Magnetization steps of spins 1/2 on a ring of 13

All 13 sites have spin s = 1/2. H = Σ J Sᵢ·Sⱼ over 13 bonds:
J = 1 on 1–2, 1–13, 2–3, 3–4, 4–5, 5–6, 6–7, 7–8, 8–9, 9–10, 10–11, 11–12, 12–13
Bound the lowest energy E(S) of each total spin. With M the total Sᶻ, which M are provably the ground state's in H − hM?

Bounds on E(S) are rounded outwards (lower ones down, upper ones up), and the largest ε is rounded up. Gaps, steps and percentages come from the printed numbers.

The polarized state has E(13/2) = 13×0.25 = 3.25. A magnon Σ uᵢS⁻ᵢ lowers this by ε if εuᵢ = Σⱼ J sⱼ(uᵢ − uⱼ). Here Σⱼ J sⱼ is 1 on every site, which leads to ε(ε⁶ − (13/2)ε⁵ + (65/4)ε⁴ − (39/2)ε³ + (91/8)ε² − (91/32)ε + 13/64)² = 0. The largest ε is just under 1.971 (2-fold). Magnons are bosons whose hard cores and SᶻSᶻ repulsion (J > 0) only raise the energy, so E(13/2 − k) ≥ 3.25 − 1.971k, and ε is the saturation field.

For S = 5/2, split H − 2M into solvable pieces and their symmetry images, whose minima add up to a lower bound. S(A) sums the spins on the sites A, and a ⊗ b → c gives the sizes of two spins and of their sum. M′ is a piece's own M:
  S₁·S₂ − M′ is least at 1/2 ⊗ 1/2 → 0: −0.75 − 1×0 = −0.75 [13 images]
The pieces' fields total 2×1 = 2 on every site. The sum is −13×0.75 = −9.75, so at M = S, E(S) ≥ −9.75 + 2S.

A moment bound minimizes ⟨H⟩ requiring only ⟨O†O⟩ ≥ 0 for spin polynomials O of a given degree (at degree 3, scalars and vectors on connected sites), and that S² acts as S(S+1) in the moments used. From degree 2 it also uses two facts about a sector's lowest state: ⟨[H, Sᵢ·Sⱼ×Sₖ]⟩ = 0, and ⟨[O, [H, O]]⟩ ≥ 0 for O = Σ c Sᵢ·Sⱼ. At S = 5/2 the sizes are 6 (<0.1 s), 111 (0.1 s) and 155 (0.2 s) moments. Certified bounds on E(S), with the pieces retuned for each S:
S | multiplets | magnons ≥ | pieces ≥ | degree 1 ≥ | degree 2 ≥ | degree 3 ≥ | trial ≤
11/2 | 12 | 1.279 | 1.250 | −4.047 | 1.275 | 1.279 | 1.280
9/2 | 65 | −0.692 | −0.750 | −5.715 | −0.816 | −0.720 | −0.625
7/2 | 208 | −2.663 | −2.750 | −7.079 | −2.619 | −2.531 | −2.378
5/2 | 429 | −4.634 | −4.750 | −8.141 | −4.155 | −4.044 | −3.876
3/2 | 572 | −6.605 | −6.500 | −8.899 | −5.221 | −5.142 | −5.001
1/2 | 429 | −8.576 | −6.500 | −9.353 | −5.711 | −5.682 | −5.629

Relative to the spectrum's width, about 3.25 + 5.629 = 8.879, the worst gaps to the trial energies are 33% for magnons (at S = 1/2), 17% for pieces (at S = 3/2), 60% for degree 1 (at S = 11/2), 3.1% for degree 2 (at S = 5/2) and 1.9% for degree 3 (at S = 5/2).

M = S is lowest wherever its trial energy − hS is below the lower bound − hS′ of every other spin S′. That proves these steps below saturation:
  M = 1/2 between h = 0 and −5.142 + 5.629 = 0.487
  M = 3/2 between h = −5.001 + 5.682 = 0.681 and −4.044 + 5.001 = 0.957
  M = 5/2 between h = −3.876 + 5.142 = 1.266 and −2.531 + 3.876 = 1.345
  M = 7/2 between h = −2.378 + 4.044 = 1.666 and −0.692 + 2.378 = 1.686
The widest of these, at 1/13 of the full M, spans 25% of the saturation field. The table leaves M = 9/2 and 11/2 undecided.